Conserved strings in the XY model on an open chain of four sites

Each site has a spin ½ with Pauli matrices X, Y, Z, and a string is a product of these. Find the lowest eigenvalue E₀, and the next, of
  (a) H = −3X₁X₂ − 3X₂X₃ − X₃X₄ − 2Y₁Y₂ − Y₂Y₃ − Y₃Y₄
  (b) H = −X₁X₂ − X₂X₃ − X₃X₄ − 2Y₁Y₂ − 3Y₂Y₃ − 2Y₃Y₄
  (c) H = X₁X₂ + 2X₂X₃ + X₃X₄ + 2Y₁Y₂ + 2Y₂Y₃ + 2Y₃Y₄
  (d) H = −4X₁X₂ − 4X₂X₃ − 4X₃X₄ − 3Y₁Y₂ − Y₂Y₃ − 3Y₃Y₄

Lower bounds are rounded down. Percentages come from the rounded numbers as printed.

(a) A sum Σ aP of mutually anticommuting strings squares to Σ a², so it is at least −√(Σ a²). Splitting the terms into such groups,
  −3X₁X₂ − Y₂Y₃ ≥ −√(9 + 1) = −√10
  −2Y₁Y₂ − 3X₂X₃ ≥ −√(4 + 9) = −√13
  −X₃X₄ − Y₃Y₄ ≥ −2 (term by term)
and E₀ ≥ −2 − √10 − √13 ≥ −8.7679.

The independent strings q₁ = X₁X₂X₃X₄ and q₂ = Y₁Y₂Y₃Y₄ commute with each other and with every term, so each can be set to ±1. Since X₃X₄ = q₁·X₁X₂, Y₃Y₄ = q₂·Y₁Y₂,
  H = (−3 − q₁)X₁X₂ − Y₂Y₃ − 3X₂X₃ + (−2 − q₂)Y₁Y₂.
Here X₁X₂ and Y₂Y₃ anticommute, and X₂X₃ and Y₁Y₂ anticommute, while the two groups commute. In a sector both groups and their product are traceless, so each gives a square root with either sign.

Each row is a sector. Its lowest level is the constant, if any, minus the length of each vector of coefficients.
q₁ q₂ | coefficients of X₁X₂, Y₂Y₃ | coefficients of X₂X₃, Y₁Y₂ | lowest level
+ + | (−4, −1) | (−3, −3) | −3√2 − √17 ≈ −8.366
+ − | (−4, −1) | (−3, −1) | −√10 − √17 ≈ −7.285
− + | (−2, −1) | (−3, −3) | −3√2 − √5 ≈ −6.479
− − | (−2, −1) | (−3, −1) | −√5 − √10 ≈ −5.398

Each choice of the q's and of the roots' signs holds one state. So E₀ = −3√2 − √17 ≈ −8.3657, with one state. The next level is −√10 − √17, and the gap is 3√2 − √10 ≈ 1.0804. The first bound was 4.8% too low.

(b) Grouping the terms,
  −X₂X₃ − 2Y₃Y₄ ≥ −√(1 + 4) = −√5
  −3Y₂Y₃ − X₃X₄ ≥ −√(9 + 1) = −√10
  −X₁X₂ − 2Y₁Y₂ ≥ −3 (term by term)
and E₀ ≥ −3 − √5 − √10 ≥ −8.3984.

As before,
  H = (−1 − q₁)X₁X₂ − 3Y₂Y₃ − X₂X₃ + (−2 − 2q₂)Y₁Y₂.

q₁ q₂ | coefficients of X₁X₂, Y₂Y₃ | coefficients of X₂X₃, Y₁Y₂ | lowest level
+ + | (−2, −3) | (−1, −4) | −√13 − √17 ≈ −7.729
+ − | (−2, −3) | (−1, 0) | −1 − √13 ≈ −4.606
− + | (0, −3) | (−1, −4) | −3 − √17 ≈ −7.123
− − | (0, −3) | (−1, 0) | −4

Each choice of the q's and of the roots' signs holds one state. So E₀ = −√13 − √17 ≈ −7.7287, with one state. The next level is −3 − √17, and the gap is −3 + √13 ≈ 0.6056. The first bound was 8.7% too low.

(c) Grouping the terms,
  2X₂X₃ + 2Y₃Y₄ ≥ −√(4 + 4) = −2√2
  2Y₂Y₃ + X₃X₄ ≥ −√(4 + 1) = −√5
  X₁X₂ + 2Y₁Y₂ ≥ −3 (term by term)
and E₀ ≥ −3 − 2√2 − √5 ≥ −8.0645.

As before,
  H = (1 + q₁)X₁X₂ + 2Y₂Y₃ + 2X₂X₃ + (2 + 2q₂)Y₁Y₂.

q₁ q₂ | coefficients of X₁X₂, Y₂Y₃ | coefficients of X₂X₃, Y₁Y₂ | lowest level
+ + | (2, 2) | (2, 4) | −2√2 − 2√5 ≈ −7.301
+ − | (2, 2) | (2, 0) | −2 − 2√2 ≈ −4.828
− + | (0, 2) | (2, 4) | −2 − 2√5 ≈ −6.472
− − | (0, 2) | (2, 0) | −4

Each choice of the q's and of the roots' signs holds one state. So E₀ = −2√2 − 2√5 ≈ −7.3006, with one state. The next level is −2 − 2√5, and the gap is −2 + 2√2 ≈ 0.8284. The first bound was 10% too low.

(d) Grouping the terms,
  −4X₂X₃ − 3Y₃Y₄ ≥ −√(16 + 9) = −5
  −Y₂Y₃ − 4X₃X₄ ≥ −√(1 + 16) = −√17
  −4X₁X₂ − 3Y₁Y₂ ≥ −7 (term by term)
and E₀ ≥ −12 − √17 ≥ −16.1232.

As before,
  H = (−4 − 4q₁)X₁X₂ − Y₂Y₃ − 4X₂X₃ + (−3 − 3q₂)Y₁Y₂.

q₁ q₂ | coefficients of X₁X₂, Y₂Y₃ | coefficients of X₂X₃, Y₁Y₂ | lowest level
+ + | (−8, −1) | (−4, −6) | −2√13 − √65 ≈ −15.273
+ − | (−8, −1) | (−4, 0) | −4 − √65 ≈ −12.062
− + | (0, −1) | (−4, −6) | −1 − 2√13 ≈ −8.211
− − | (0, −1) | (−4, 0) | −5

Each choice of the q's and of the roots' signs holds one state. So E₀ = −2√13 − √65 ≈ −15.2734, with one state. The next level is −4 − √65, and the gap is −4 + 2√13 ≈ 3.2111. The first bound was 5.6% too low.